Handy–Bessis bounds for the potential −5/r + 0.1r (five dimensions, ℓ = 1)

A particle in five dimensions has H = p² + V(r), with V = −5/r + 0.1r and ħ = 2m = 1. Its angular momentum is ℓ = 1. Bound the lowest level of this sector, E₀.

Bounds, including derived ones, are rounded outwards (lower ones down, upper ones up). Widths and widening factors come from the printed numbers.

The reduced radial function u obeys −u″ + Uu = Eu, with U = 6r⁻² − 5r⁻¹ + 0.1r, and vanishes at the origin like r³. The lowest state has no node, so μₜ = ∫rᵗ Gu dr, with G = r³, are the moments of a positive measure. For a test function Gh, (H − E)Gh = GR with
  R = −h″ − 6r⁻¹h′ + (0.1r − 5r⁻¹ − E)h.
At E = E₀, ∫GRu dr = 0. Taking h = rᵗ gives
  0.1μₜ₊₁ − Eμₜ − 5μₜ₋₁ − t(t + 5)μₜ₋₂ = 0
With μ₀ = 1, in terms of E and μ₁,
  μ₋₁ = −0.2E + 0.02μ₁
  μ₂ = 50 − 12E + 1.2μ₁ + 10Eμ₁
  μ₃ = 140 + 500E − 120E² + 50μ₁ + 12Eμ₁ + 100E²μ₁
  μ₄ = 2500 + 800E + 5000E² − 1200E³ + 300μ₁ + 1000Eμ₁ + 120E²μ₁ + 1000E³μ₁
  μ₅ = 25000 + 45680E + 2000E² + 50000E³ − 12000E⁴ + 2932μ₁ + 7200Eμ₁ + 15000E²μ₁ + 1200E³μ₁ + 10000E⁴μ₁

Their Hankel matrix must be positive, also when weighted by r⁻¹. For instance,
  μ₂ − μ₁² = 50 − 12E + 1.2μ₁ + 10Eμ₁ − μ₁² ≥ 0
  μ₁μ₃ − μ₂² = −2500 + 1200E − 144E² + 20μ₁ − 471.2Eμ₁ + 120E²μ₁ + 48.56μ₁² − 12Eμ₁² ≥ 0
Where that fails, some h has R > 0, which the integral above forbids at E₀. At E = −0.62,
  h = r⁷ + 10000r⁶ − 400000r⁵ + 6600000r⁴ − 57700000r³ + 285500000r² − 772000000r + 924000000
  h′ = 7r⁶ + 60000r⁵ − 2000000r⁴ + 26400000r³ − 173100000r² + 571000000r − 772000000
  h″ = 42r⁵ + 300000r⁴ − 8000000r³ + 79200000r² − 346200000r + 571000000
  R = 0.1r⁸ + 1000.62r⁷ − 33805r⁶ + 361916r⁵ − 338000r⁴ − 20224000r³ + 150710000r² − 428940000r + 435880000 + 12000000r⁻¹
R is positive for r > 0, with minimum 2.9×10⁵ at r ≈ 6.38. As h > 0 too, the local energy E + R/h exceeds E, and E₀ > −0.62 (Barta).
At E = 0,
  h = r⁵ − 50r⁴ + 1000r³ − 10000r² + 50100r − 100400
  h′ = 5r⁴ − 200r³ + 3000r² − 20000r + 50100
  h″ = 20r³ − 600r² + 6000r − 20000
  R = 0.1r⁶ − 5r⁵ + 95r⁴ − 800r³ + 1810r² + 15960r − 110500 + 201400r⁻¹
R is positive for r > 0, with minimum 84 at r ≈ 5.61. Here h changes sign at r ≈ 6.89. Kept only where h < 0, so that hR < 0, the test function is a trial state of energy below E, so E₀ < 0.
The table has the best bounds found as more moments are used, each with an exactly checked h. Diagonalization guides the search for E. The interval's width is relative to the first excitation energy in this sector, E₁ − E₀ ≈ 0.586.

moments up to | matrix size | E₀ | width | seconds
r² | 2 | none | — | 0.02
r⁴ | 3 | [−5.35, 0.48] | 9.9 | 0.04
r⁶ | 4 | [−1.52, −0.12] | 2.4 | 0.03
r⁸ | 5 | [−0.59, −0.286] | 0.52 | 0.03
r¹⁰ | 6 | [−0.345, −0.3174] | 0.047 | 0.04
r¹² | 7 | [−0.32062, −0.3194] | 0.0021 | 0.05
r¹⁴ | 8 | [−0.32033, −0.31990] | 7.3×10⁻⁴ | 0.05
r¹⁶ | 9 | [−0.3202574, −0.320222] | 6.0×10⁻⁵ | 0.07
r²⁰ | 11 | [−0.32025393, −0.32025332] | 1.0×10⁻⁶ | 0.1
r²⁴ | 13 | [−0.320253433, −0.320253427] | 1.0×10⁻⁸ | 0.2

With moments up to r¹⁰: leaving out the matrix weighted by r⁻¹ widens the interval to [−0.40, −0.3166], by a factor of 3.0. Any positive factor may multiply both the measure and the test function, which changes the recursion. With moments up to r¹⁰, and factors scaled to the diagonalized state's size:

factor | E₀ | width
exp(−0.4r) | [−0.32032, −0.32019] | 2.2×10⁻⁴
exp(−r) | [−0.3202565, −0.32025328] | 5.5×10⁻⁶
exp(−3r) | [−3.49, −0.281] | 5.5

With the factor exp(−r),
  R = −h″ + (2 − 6r⁻¹)h′ + (0.1r − 1 + r⁻¹ − E)h
  0.1μₜ₊₁ − [1 + E]μₜ + (2t + 1)μₜ₋₁ − t(t + 5)μₜ₋₂ = 0
At E = −0.3208,
  h = r⁵ + 1000r⁴ − 12300r³ − 36000r² + 509000r + 3070000
  h′ = 5r⁴ + 4000r³ − 36900r² − 72000r + 509000
  h″ = 20r³ + 12000r² − 73800r − 72000
  R = 0.1r⁶ + 99.3208r⁵ − 1898.2r⁴ + 13704.16r³ − 46748.8r² + 76487.2r − 54144 + 16000r⁻¹
R is positive for r > 0, with minimum 350 at r ≈ 3.13. Also h > 0, so E₀ > −0.3208.
At E = −0.315,
  h = r³ + 400r² − 2700r − 13000
  h′ = 3r² + 800r − 2700
  h″ = 6r + 800
  R = 0.1r⁴ + 39.315r³ − 537r² + 2525.5r − 4795 + 3200r⁻¹
R is positive for r > 0, with minimum 19 at r ≈ 1.83. Here h changes sign at r ≈ 9.82, so E₀ < −0.315.

moments up to | E₀ with this factor | width | seconds
r² | ≥ −0.367 | — | 0.02
r⁴ | [−0.336, −0.3166] | 0.033 | 0.03
r⁶ | [−0.32061, −0.3197] | 0.0016 | 0.03
r⁸ | [−0.320264, −0.320210] | 9.2×10⁻⁵ | 0.03
r¹⁰ | [−0.3202565, −0.32025328] | 5.5×10⁻⁶ | 0.04
r¹² | [−0.320253447, −0.32025328] | 2.8×10⁻⁷ | 0.06
r¹⁴ | [−0.320253437, −0.320253430] | 1.2×10⁻⁸ | 0.07

Together, these bounds put E₀ in [−0.320253433, −0.320253430].

Perturbation theory about the Coulomb potential −6/r, whose lowest state is r³ exp(−r), multiplies that state by 1 + h₁ + h₂ + …, with
  h₁ = (20r − 3r²)/120
  h₂ = (352r² − 108r³ + 9r⁴)/28800
Its partial sums, of the terms as rounded, compare with the best bounds on E₀ as follows.

order | energy term | sum | (sum − nearer bound)/(E₁ − E₀)
0 and 1 | −19/60 ≈ −0.316667 | −0.316667 | 0.0061
2 | −1/225 ≈ −0.004444 | −0.321111 | −0.0015
3 | 91/72000 ≈ 0.001264 | −0.319847 | 6.9×10⁻⁴
4 | ≈ −0.000668 | −0.320515 | −4.5×10⁻⁴
5 | ≈ 0.000459 | −0.320056 | 3.4×10⁻⁴
6 | ≈ −0.000365 | −0.320421 | −2.9×10⁻⁴

Let E* be the lowest level for ℓ = 2. With test functions r⁴ exp(−r) h,
  R = −h″ + (2 − 8r⁻¹)h′ + (0.1r − 1 + 3r⁻¹ − E)h
  0.1μₜ₊₁ − [1 + E]μₜ + (2t + 3)μₜ₋₁ − t(t + 7)μₜ₋₂ = 0
  μ₋₁ = (10 + 10E − μ₁)/30
  μ₂ = (−70 + 80E + 22μ₁ + 30Eμ₁)/3
  μ₃ = (−160 + 100E + 800E² + 10μ₁ + 520Eμ₁ + 300E²μ₁)/3
At E = 0.1782,
  h = r⁵ − 15r⁴ − 40r³ + 680r² + 5390r + 15430
  h′ = 5r⁴ − 60r³ − 120r² + 1360r + 5390
  h″ = 20r³ − 180r² − 240r + 1360
  R = 0.1r⁶ − 2.6782r⁵ + 26.673r⁴ − 109.872r³ + 37.824r² + 1152.502r − 3469.626 + 3170r⁻¹
R is positive for r > 0, with minimum 0.83 at r ≈ 2.86. Also h > 0, so E* > 0.1782.
At E = 0.184,
  h = r³ − 6r² − 60r − 130
  h′ = 3r² − 12r − 60
  h″ = 6r − 12
  R = 0.1r⁴ − 1.784r³ + 10.104r² − 13.96r − 38.08 + 90r⁻¹
R is positive for r > 0, with minimum 0.30 at r ≈ 6.85. Here h changes sign at r ≈ 11.9, so E* < 0.184.
Moments up to r¹⁴ put E* in [0.178598647, 0.178598678], and E* − E₀ in [0.498852077, 0.498852111].